Bounds on the lowest ²Σ⁺ and ⁴Σ⁺ levels of He₄H₂⁷⁺ (line, R = 1.25 bohr)

Three electrons move in the continuum around fixed nuclei: He(1), He(2), H(1), He(3), He(4) and H(2) lie on a line in that order, with spacing R, where R = 1.25. In atomic units Ĥ = h₁ + h₂ + h₃ + 1/r₁₂ + 1/r₁₃ + 1/r₂₃, with h = −∇²/2 − 2/r_He(1) − 2/r_He(2) − 1/r_H(1) − 2/r_He(3) − 2/r_He(4) − 1/r_H(2). Energies omit the nuclear repulsion, 3·2/1.25 + 2·4/1.25 + 3·2/2.5 + 4/2.5 + 1/3.75 + 2·4/3.75 + 2/5 + 4/5 + 2/6.25 = 19.12. The point group is C∞v, of whose rotations about the z axis only multiples of 45° are used to sort the states. In each of the sectors ²Σ⁺ (totally symmetric) and ⁴Σ⁺, the levels are E₀ ≤ E₁ ≤ …, with each multiplet counted once. Enclose E₀.

Bounds are rounded outwards (lower ones and ρ down, upper ones up). Percentage gaps come from the printed numbers.

The simplest bound unites the centres. With the hydrogen-like g_A = −∇²/2 − 10/r_A, h = (1/5)g_He(1) + (1/5)g_He(2) + (1/10)g_H(1) + (1/5)g_He(3) + (1/5)g_He(4) + (1/10)g_H(2), so dropping the repulsion and filling each g's shells gives at least −112.5 for doublets (1s² 2s) and −75 for quartets (1s 2s 2p). The states of h below −2.26 are counted by the eigenvalues above 1 of its Birman–Schwinger kernel. Expanding that in 3036 Sturmians, with a bound on the rest, shows that eigenvalue number 24 is at most 0.996, so there are only 23: 9×σ + 5×π + 2×δ. Gaussian orbitals |i⟩ approximate those, and 4×σ + 2×π more allow for correlation. Bounds on their residuals prove h ≥ Σ eᵢ|i⟩⟨i| − 2.26(1 − P), where P projects on all 31. These are the main ones used below, with their radius about the centre of charge, their mean inverse distance from each kind of centre (which shows where they sit) and their e:

orbital | √⟨r²⟩ | ⟨1/r_He(1)⟩ | ⟨1/r_He(2)⟩ | ⟨1/r_H(1)⟩ | ⟨1/r_He(3)⟩ | ⟨1/r_He(4)⟩ | ⟨1/r_H(2)⟩ | e
1σ | 1.49 | 0.28 | 0.44 | 0.74 | 1.71 | 1.15 | 0.48 | −6.319
2σ | 1.96 | 0.97 | 1.82 | 0.76 | 0.46 | 0.36 | 0.23 | −6.021
3σ | 1.98 | 0.39 | 0.44 | 0.75 | 1.00 | 1.46 | 0.61 | −5.283
4σ | 2.44 | 1.45 | 0.87 | 0.70 | 0.59 | 0.45 | 0.28 | −4.755
5σ | 2.0 | 0.75 | 0.96 | 1.01 | 0.78 | 0.51 | 0.39 | −3.964
1π | 1.8 | 0.33 | 0.49 | 0.67 | 0.72 | 0.53 | 0.34 | −3.796
1δ | 2.4 | 0.30 | 0.41 | 0.49 | 0.48 | 0.38 | 0.28 | −2.670

Without repulsion a configuration has its bare energy, the sum of its e. Bazley's projection restores part of the repulsion: by Cauchy–Schwarz, 1/r₁₂ is at least the operator that is (Q r₁₂ Q)⁻¹ on a set Q of orbital pairs and 0 elsewhere. One use of it is to split Ĥ into pairs, as half the sum of hᵢ + hⱼ + 2/rᵢⱼ. Each term is then above −11.665 (³Σ⁺) as a triplet and −11.671 (¹Σ⁺) as a singlet. That gives (3/4)(−11.665 − 11.671) ≥ −17.502 for doublets, which have on average 3/2 pairs of each kind, and (3/2)(−11.665) ≥ −17.498 for quartets, whose three pairs are all triplets. With the three projected repulsions kept together, a state with an electron outside P is only known to lie above the other two electrons' bound plus that electron's −2.26. That is a ceiling on the bounds, at −12.015 − 2.26 = −14.275 for doublets and −11.993 − 2.26 = −14.253 for quartets. With all pairs in Q, the sectors with the lowest bounds are:

sector | lowest configuration | bare | configurations | E₀ ≥
²Σ⁺ | (1σ)² 2σ | −6.319 − 6.319 − 6.021 = −18.659 | 1515 | −16.990
²Π | (1σ)² 1π | −6.319 − 6.319 − 3.796 = −16.434 | 1946 | −14.835
²Δ | (1σ)² 1δ | −6.319 − 6.319 − 2.670 = −15.308 | 1181 | ceiling
⁴Σ⁺ | 1σ 2σ 3σ | −6.319 − 6.021 − 5.283 = −17.623 | 614 | −16.315
⁴Π | 1σ 2σ 1π | −6.319 − 6.021 − 3.796 = −16.136 | 903 | −14.830
⁴Δ | 1σ 2σ 1δ | −6.319 − 6.021 − 2.670 = −15.010 | 529 | ceiling

The next bare energies in ²Σ⁺ are 1σ (2σ)² at −18.361, (1σ)² 3σ at −17.921 and 1σ 2σ 3σ at −17.623. The next bare energies in ⁴Σ⁺ are 1σ 2σ 4σ at −17.095, 1σ 3σ 4σ at −16.357 and 1σ 2σ 5σ at −16.304. With Q limited to pairs of the lowest orbitals (140 s in all), the ceiling and the first two levels' bounds are:

orbitals | ²Σ⁺ ceiling | E₀ ≥ | E₁ ≥ | ⁴Σ⁺ ceiling | E₀ ≥ | E₁ ≥
2 | −14.296 | −17.320 | −17.298 | −14.274 | −17.298 | −16.770
3 | −14.283 | −17.083 | −16.796 | −14.262 | −16.758 | −16.425
4 | −14.280 | −17.063 | −16.770 | −14.256 | −16.369 | −15.961
7 | −14.279 | −17.040 | −16.742 | −14.255 | −16.344 | −15.824
11 | −14.277 | −17.023 | −16.728 | −14.254 | −16.332 | −15.814
23 | −14.277 | −17.014 | −16.713 | −14.254 | −16.327 | −15.804
27 | −14.276 | −17.002 | −16.699 | −14.253 | −16.318 | −15.795
31 | −14.275 | −16.990 | −16.685 | −14.253 | −16.315 | −15.792

For a normalized ψ of K symmetrized correlated Gaussians, λ = ⟨Ĥ⟩ is an upper bound and r = (Ĥ − λ)ψ is the residual. If λ < ρ ≤ E₁, then (Ĥ − E₀)(Ĥ − ρ) ≥ 0, which gives Temple's E₀ ≥ λ − ‖r‖²/(ρ − λ). Even with half its kinetic energy, h is certified to stay above −10.7. So with T the electrons' kinetic energy and any s > 0, Ĥ + c ≥ (T + s)/2 for c = 32.1 + s/2. Dividing the product by Ĥ + c discounts the residual's short wavelengths, and gives the weighted bound E₀ ≥ λ − μ(ρ + c)/(ρ − λ) for a certified μ ≥ 2⟨r|(T + s)⁻¹|r⟩. Both norms are rounded up far enough to cover the rounding of λ.

²Σ⁺ has ρ = −16.685, s = 5 and c = 34.6:

K | λ | ‖r‖² | μ | Temple's bound | weighted bound | seconds
4 | −16.427 | 14.9 | 0.478 | no bound | no bound | 0.2
8 | −16.637 | 12.3 | 0.300 | no bound | no bound | 0.8
16 | −16.768 | 10.5 | 0.173 | −143.3 | −54.109 | 2.0
32 | −16.833 | 7.60 | 0.0768 | −68.2 | −26.130 | 6.0
64 | −16.865 | 5.24 | 0.0359 | −46.0 | −20.439 | 15
128 | −16.879 | 3.18 | 0.0143 | −33.3 | −18.200 | 54
256 | −16.885 | 2.07 | 0.00478 | −27.3 | −17.314 | 240

In the last row ρ − λ = 0.200, so the weighted bound subtracts 0.00478·17.915/0.200 ≤ 0.429.

⁴Σ⁺ has ρ = −15.792, s = 5 and c = 34.6:

K | λ | ‖r‖² | μ | Temple's bound | weighted bound | seconds
4 | −15.813 | 15.4 | 0.434 | −749.2 | −404.512 | 0.4
8 | −16.007 | 12.0 | 0.282 | −71.9 | −40.677 | 0.9
16 | −16.133 | 10.9 | 0.169 | −48.1 | −25.455 | 2.4
32 | −16.203 | 8.23 | 0.0835 | −36.3 | −20.025 | 5.3
64 | −16.237 | 5.52 | 0.0351 | −28.7 | −17.721 | 16
128 | −16.251 | 3.13 | 0.0116 | −23.08 | −16.727 | 54
256 | −16.255 | 1.82 | 0.00293 | −20.19 | −16.375 | 220

In the last row ρ − λ = 0.463, so the weighted bound subtracts 0.00293·18.808/0.463 ≤ 0.120.

Here are the lower bounds together. In brackets is each one's gap to the best upper bound, relative to the ionization energy (the ion's ground energy, from a separate trial function, less this level's upper bound: −11.989 + 16.885 = 4.896 for ²Σ⁺) and the mean electron repulsion (1.288 for ⁴Σ⁺).

method | ²Σ⁺ | ⁴Σ⁺
united centres | −112.5 (1953%) | −75 (4561%)
bare | −18.659 (36%) | −17.623 (106%)
pairs | −17.502 (13%) | −17.498 (97%)
Bazley, 31 orbitals | −16.990 (2.1%) | −16.315 (4.7%)
Temple | −27.3 (213%) | −20.19 (306%)
weighted | −17.314 (8.8%) | −16.375 (9.3%)
E₀ ∈ | [−16.990, −16.885] | [−16.315, −16.255]

⁴Σ⁺ − ²Σ⁺ is in [0.570, 0.735], and the first row whose bound on ⁴Σ⁺ proves that order is "Bazley, 31 orbitals". Adding 19.12 for the centres puts ²Σ⁺ above 2.130, at least 8.130 above separated ground-state He⁺ + He⁺ + He⁺ + He²⁺ + H⁺ + H⁺ (−2 − 2 − 2 = −6). Adding 19.12 for the centres puts ⁴Σ⁺ above 2.805, at least 8.805 above separated ground-state He⁺ + He⁺ + He⁺ + He²⁺ + H⁺ + H⁺. The lowest doublet is ²Σ⁺, as the same methods give ²Π ≥ −14.835 and at least −14.275 in every other sector. The lowest quartet is ⁴Σ⁺, as the same methods give ⁴Π ≥ −14.830 and at least −14.253 in every other sector. The last trial functions have these means, which are not bounds (Σ runs over the electrons or their pairs, and equivalent centres are averaged):

state | kinetic energy | r₁₂ | Σ1/rᵢⱼ | Σ1/r_He(1) | Σ1/r_He(2) | Σ1/r_H(1) | Σ1/r_He(3) | Σ1/r_He(4) | Σ1/r_H(2)
²Σ⁺ | 5.897 | 2.68 | 1.594 | 1.658 | 2.598 | 2.068 | 3.425 | 2.846 | 1.254
⁴Σ⁺ | 6.617 | 2.89 | 1.288 | 1.773 | 2.594 | 2.157 | 3.028 | 2.933 | 1.348